Bazley against Temple for (p̄, p̄, ⁷Li)

With rounded mass ratios and Coulomb forces alone, (p̄, p̄, ⁷Li) has masses 1, 1 and 7 and charges −1, −1 and 3. In the 3D continuum (ħ = 1),
H = p₁²/2 + p₂²/2 + p₃²/14 + 1/r₁₂ − 3/r₁₃ − 3/r₂₃.
E is the bottom of the spectrum at zero total momentum, with no exchange symmetry imposed.

Final and intermediate bounds are rounded outwards (lower ones down, upper ones up). Gaps come from the printed bounds.

1. Bazley's projection. Dropping p₃²/14 leaves the masses 1 and 1 around a fixed centre. Without 1/r₁₂ the ground state is exp(−3r₁₃ − 3r₂₃), at −9/2 − 9/2 = −9, and the next level is 27/8 higher. That alone gives E ≥ −9. The bare ground state has ⟨r₁₂⟩ = 35/(16·3) = 35/48, so by Cauchy–Schwarz 1/r₁₂ is at least 1/(35/48) times its projector. That lifts this one state and leaves the next level where it is.
E ≥ −9 + min(1/(35/48), 27/8) = −267/35 ≥ −7.629. It also shows that H's second level is at least −5.625.

2. Unscreened exponents. For ψ = exp(−2.62r₁₃ − 2.62r₂₃),
Hψ/ψ = −34322/4375 − 1/(175r₁₃) − 1/(175r₂₃) + 1/r₁₂ − (17161/17500)·cos θ, with θ the angle at 3.
1/r₁₃ has mean and standard deviation 2.62, and 1/r₂₃ has 2.62; cos θ has mean 0 and variance 1/3. These are independent.
⟨1/r₁₂⟩ = 5·2.62/8 = 1.6375
⟨1/r₁₂²⟩ = 2·2.62²/3 ≈ 4.57627, so Var(1/r₁₂) ≈ 1.8949
⟨1/(r₁₂r₁₃)⟩ = ⟨1/(r₁₂r₂₃)⟩ = 3·2.62²/4 = 5.1483, so each covariance is about 0.85805
⟨cos θ/r₁₂⟩ = 2.62/8 = 0.3275
H's mean is −34322/4375 − (1/175)·2.62 − (1/175)·2.62 + 1.6375, between −6.238 and −6.237, so E ≤ −6.237. Its variance, about ((1/175)·2.62)² + ((1/175)·2.62)² + (17161/17500)²/3 + 1.8949 − (2/175)·0.85805 − (2/175)·0.85805 − (17161/8750)·0.3275, is at most 1.554.
Temple's inequality, mean − variance/(second level − mean), gives E ≥ −6.238 − 1.554/(6.237 − 5.625) ≥ −8.778.

3. Screened exponents. For ψ = exp(−2.4r₁₃ − 2.4r₂₃),
Hψ/ψ = −1152/175 − 9/(35r₁₃) − 9/(35r₂₃) + 1/r₁₂ − (144/175)·cos θ.
1/r₁₃ has mean and standard deviation 2.4, and 1/r₂₃ has 2.4.
⟨1/r₁₂⟩ = 5·2.4/8 = 1.5
⟨1/r₁₂²⟩ = 2·2.4²/3 = 3.84, so Var(1/r₁₂) ≈ 1.59
⟨1/(r₁₂r₁₃)⟩ = ⟨1/(r₁₂r₂₃)⟩ = 3·2.4²/4 = 4.32, so each covariance is about 0.72
⟨cos θ/r₁₂⟩ = 2.4/8 = 0.3
H's mean is −1152/175 − (9/35)·2.4 − (9/35)·2.4 + 1.5, between −6.318 and −6.317, so E ≤ −6.317. Its variance, about ((9/35)·2.4)² + ((9/35)·2.4)² + (144/175)²/3 + 1.59 − (18/35)·0.72 − (18/35)·0.72 − (288/175)·0.3, is at most 1.344.
Temple's inequality gives E ≥ −6.318 − 1.344/(6.317 − 5.625) ≥ −8.261.

4. Retuned exponents, aimed at Temple's bound. For ψ = exp(−2.47r₁₃ − 2.47r₂₃),
Hψ/ψ = −61009/8750 − 31/(175r₁₃) − 31/(175r₂₃) + 1/r₁₂ − (61009/70000)·cos θ.
1/r₁₃ has mean and standard deviation 2.47, and 1/r₂₃ has 2.47.
⟨1/r₁₂⟩ = 5·2.47/8 = 1.54375
⟨1/r₁₂²⟩ = 2·2.47²/3 ≈ 4.067267, so Var(1/r₁₂) ≈ 1.6841
⟨1/(r₁₂r₁₃)⟩ = ⟨1/(r₁₂r₂₃)⟩ = 3·2.47²/4 = 4.575675, so each covariance is about 0.76261
⟨cos θ/r₁₂⟩ = 2.47/8 = 0.30875
H's mean is −61009/8750 − (31/175)·2.47 − (31/175)·2.47 + 1.54375, between −6.304 and −6.303, so E ≤ −6.303. Its variance, about ((31/175)·2.47)² + ((31/175)·2.47)² + (61009/70000)²/3 + 1.6841 − (62/175)·0.76261 − (62/175)·0.76261 − (61009/35000)·0.30875, is at most 1.242.
Temple's inequality gives E ≥ −6.304 − 1.242/(6.303 − 5.625) ≥ −8.136.

Result: −7.629 ≤ E ≤ −6.317. Relative to the trial state's total binding, 6.317, the gaps are 42.5% (no repulsion), 20.8% (Bazley), 39.0% (Temple, unscreened exponents), 30.8% (Temple, screened exponents) and 28.8% (Temple, retuned exponents). A large basis gives −6.356 (uncertified), 1.273 above the lower bound and 0.039 below the upper. By Eckart's inequality, the ground state's weight in exp(−2.4r₁₃ − 2.4r₂₃) is at least (6.317 − 5.625)/(7.629 − 5.625) ≥ 0.34.

Second case. In the 3D continuum (ħ = 1), three particles with masses 1, 1 and 5 and charges −1, −1 and 3 have
H = p₁²/2 + p₂²/2 + p₃²/10 + 1/r₁₂ − 3/r₁₃ − 3/r₂₃.

1. Bazley's projection. Dropping p₃²/10 leaves the masses 1 and 1 around a fixed centre. Without 1/r₁₂ the ground state is exp(−3r₁₃ − 3r₂₃), at −9/2 − 9/2 = −9, and the next level is 27/8 higher. That alone gives E ≥ −9. The bare ground state has ⟨r₁₂⟩ = 35/(16·3) = 35/48, so by Cauchy–Schwarz 1/r₁₂ is at least 1/(35/48) times its projector.
E ≥ −9 + min(1/(35/48), 27/8) = −267/35 ≥ −7.629. It also shows that H's second level is at least −5.625.

2. Unscreened exponents. For ψ = exp(−2.5r₁₃ − 2.5r₂₃),
Hψ/ψ = −7.5 + 1/r₁₂ − 1.25·cos θ, with θ the angle at 3.
1/r₁₃ has mean and standard deviation 2.5, and 1/r₂₃ has 2.5; cos θ has mean 0 and variance 1/3. These are independent.
⟨1/r₁₂⟩ = 5·2.5/8 = 1.5625
⟨1/r₁₂²⟩ = 2·2.5²/3 ≈ 4.16667, so Var(1/r₁₂) ≈ 1.7253
⟨1/(r₁₂r₁₃)⟩ = ⟨1/(r₁₂r₂₃)⟩ = 3·2.5²/4 = 4.6875, so each covariance is about 0.78125
⟨cos θ/r₁₂⟩ = 2.5/8 = 0.3125
H's mean is −7.5 + 1.5625, between −5.938 and −5.937, so E ≤ −5.937. Its variance, about 1.25²/3 + 1.7253 − 2.5·0.3125, is at most 1.465.
Temple's inequality, mean − variance/(second level − mean), gives E ≥ −5.938 − 1.465/(5.937 − 5.625) ≥ −10.634.

3. Screened exponents. For ψ = exp(−2.2r₁₃ − 2.2r₂₃),
Hψ/ψ = −5.808 − 0.36/r₁₃ − 0.36/r₂₃ + 1/r₁₂ − 0.968·cos θ.
1/r₁₃ has mean and standard deviation 2.2, and 1/r₂₃ has 2.2.
⟨1/r₁₂⟩ = 5·2.2/8 = 1.375
⟨1/r₁₂²⟩ = 2·2.2²/3 ≈ 3.22667, so Var(1/r₁₂) ≈ 1.3360
⟨1/(r₁₂r₁₃)⟩ = ⟨1/(r₁₂r₂₃)⟩ = 3·2.2²/4 = 3.63, so each covariance is about 0.605
⟨cos θ/r₁₂⟩ = 2.2/8 = 0.275
H's mean is −5.808 − 0.36·2.2 − 0.36·2.2 + 1.375, or −6.017, so E ≤ −6.017. Its variance, about (0.36·2.2)² + (0.36·2.2)² + 0.968²/3 + 1.3360 − 0.72·0.605 − 0.72·0.605 − 1.936·0.275, is at most 1.500.
Temple's inequality gives E ≥ −6.017 − 1.500/(6.017 − 5.625) ≥ −9.844.

4. Retuned exponents, aimed at Temple's bound. For ψ = exp(−2.34r₁₃ − 2.34r₂₃),
Hψ/ψ = −6.57072 − 0.192/r₁₃ − 0.192/r₂₃ + 1/r₁₂ − 1.09512·cos θ.
1/r₁₃ has mean and standard deviation 2.34, and 1/r₂₃ has 2.34.
⟨1/r₁₂⟩ = 5·2.34/8 = 1.4625
⟨1/r₁₂²⟩ = 2·2.34²/3 = 3.6504, so Var(1/r₁₂) ≈ 1.5115
⟨1/(r₁₂r₁₃)⟩ = ⟨1/(r₁₂r₂₃)⟩ = 3·2.34²/4 = 4.1067, so each covariance is about 0.68445
⟨cos θ/r₁₂⟩ = 2.34/8 = 0.2925
H's mean is −6.57072 − 0.192·2.34 − 0.192·2.34 + 1.4625, between −6.007 and −6.006, so E ≤ −6.006. Its variance, about (0.192·2.34)² + (0.192·2.34)² + 1.09512²/3 + 1.5115 − 0.384·0.68445 − 0.384·0.68445 − 2.19024·0.2925, is at most 1.149.
Temple's inequality gives E ≥ −6.007 − 1.149/(6.006 − 5.625) ≥ −9.023.

Result: −7.629 ≤ E ≤ −6.017. Relative to the trial state's total binding, 6.017, the gaps are 49.6% (no repulsion), 26.8% (Bazley), 76.7% (Temple, unscreened exponents), 63.6% (Temple, screened exponents) and 50.0% (Temple, retuned exponents). A large basis gives −6.056 (uncertified). By Eckart's inequality, the ground state's weight in exp(−2.2r₁₃ − 2.2r₂₃) is at least (6.017 − 5.625)/(7.629 − 5.625) ≥ 0.19.

Third case. In the 3D continuum (ħ = 1), three particles with masses 1, 1 and 10 and charges −1, −1 and 3 have
H = p₁²/2 + p₂²/2 + p₃²/20 + 1/r₁₂ − 3/r₁₃ − 3/r₂₃.

1. Bazley's projection. Dropping p₃²/20 leaves the masses 1 and 1 around a fixed centre. Without 1/r₁₂ the ground state is exp(−3r₁₃ − 3r₂₃), at −9/2 − 9/2 = −9, and the next level is 27/8 higher. That alone gives E ≥ −9. The bare ground state has ⟨r₁₂⟩ = 35/(16·3) = 35/48, so by Cauchy–Schwarz 1/r₁₂ is at least 1/(35/48) times its projector.
E ≥ −9 + min(1/(35/48), 27/8) = −267/35 ≥ −7.629. It also shows that H's second level is at least −5.625.

2. Unscreened exponents. For ψ = exp(−2.73r₁₃ − 2.73r₂₃),
Hψ/ψ = −8.19819 + 0.003/r₁₃ + 0.003/r₂₃ + 1/r₁₂ − 0.74529·cos θ, with θ the angle at 3.
1/r₁₃ has mean and standard deviation 2.73, and 1/r₂₃ has 2.73; cos θ has mean 0 and variance 1/3. These are independent.
⟨1/r₁₂⟩ = 5·2.73/8 = 1.70625
⟨1/r₁₂²⟩ = 2·2.73²/3 = 4.9686, so Var(1/r₁₂) ≈ 2.0573
⟨1/(r₁₂r₁₃)⟩ = ⟨1/(r₁₂r₂₃)⟩ = 3·2.73²/4 = 5.589675, so each covariance is about 0.93161
⟨cos θ/r₁₂⟩ = 2.73/8 = 0.34125
H's mean is −8.19819 + 0.003·2.73 + 0.003·2.73 + 1.70625, between −6.476 and −6.475, so E ≤ −6.475. Its variance, about (0.003·2.73)² + (0.003·2.73)² + 0.74529²/3 + 2.0573 + 0.006·0.93161 + 0.006·0.93161 − 1.49058·0.34125, is at most 1.746.
Temple's inequality, mean − variance/(second level − mean), gives E ≥ −6.476 − 1.746/(6.475 − 5.625) ≥ −8.531.

3. Screened exponents. For ψ = exp(−2.4r₁₃ − 2.4r₂₃),
Hψ/ψ = −6.336 − 0.36/r₁₃ − 0.36/r₂₃ + 1/r₁₂ − 0.576·cos θ.
1/r₁₃ has mean and standard deviation 2.4, and 1/r₂₃ has 2.4.
⟨1/r₁₂⟩ = 5·2.4/8 = 1.5
⟨1/r₁₂²⟩ = 2·2.4²/3 = 3.84, so Var(1/r₁₂) ≈ 1.59
⟨1/(r₁₂r₁₃)⟩ = ⟨1/(r₁₂r₂₃)⟩ = 3·2.4²/4 = 4.32, so each covariance is about 0.72
⟨cos θ/r₁₂⟩ = 2.4/8 = 0.3
H's mean is −6.336 − 0.36·2.4 − 0.36·2.4 + 1.5, or −6.564, so E ≤ −6.564. Its variance, about (0.36·2.4)² + (0.36·2.4)² + 0.576²/3 + 1.59 − 0.72·0.72 − 0.72·0.72 − 1.152·0.3, is at most 1.812.
Temple's inequality gives E ≥ −6.564 − 1.812/(6.564 − 5.625) ≥ −8.494.

4. Retuned exponents, aimed at Temple's bound. For ψ = exp(−2.58r₁₃ − 2.58r₂₃),
Hψ/ψ = −7.32204 − 0.162/r₁₃ − 0.162/r₂₃ + 1/r₁₂ − 0.66564·cos θ.
1/r₁₃ has mean and standard deviation 2.58, and 1/r₂₃ has 2.58.
⟨1/r₁₂⟩ = 5·2.58/8 = 1.6125
⟨1/r₁₂²⟩ = 2·2.58²/3 = 4.4376, so Var(1/r₁₂) ≈ 1.83744
⟨1/(r₁₂r₁₃)⟩ = ⟨1/(r₁₂r₂₃)⟩ = 3·2.58²/4 = 4.9923, so each covariance is about 0.83205
⟨cos θ/r₁₂⟩ = 2.58/8 = 0.3225
H's mean is −7.32204 − 0.162·2.58 − 0.162·2.58 + 1.6125, between −6.546 and −6.545, so E ≤ −6.545. Its variance, about (0.162·2.58)² + (0.162·2.58)² + 0.66564²/3 + 1.83744 − 0.324·0.83205 − 0.324·0.83205 − 1.33128·0.3225, is at most 1.367.
Temple's inequality gives E ≥ −6.546 − 1.367/(6.545 − 5.625) ≥ −8.032.

Result: −7.629 ≤ E ≤ −6.564. Relative to the trial state's total binding, 6.564, the gaps are 37.1% (no repulsion), 16.2% (Bazley), 30.0% (Temple, unscreened exponents), 29.4% (Temple, screened exponents) and 22.4% (Temple, retuned exponents). A large basis gives −6.604 (uncertified). By Eckart's inequality, the ground state's weight in exp(−2.4r₁₃ − 2.4r₂₃) is at least (6.564 − 5.625)/(7.629 − 5.625) ≥ 0.46.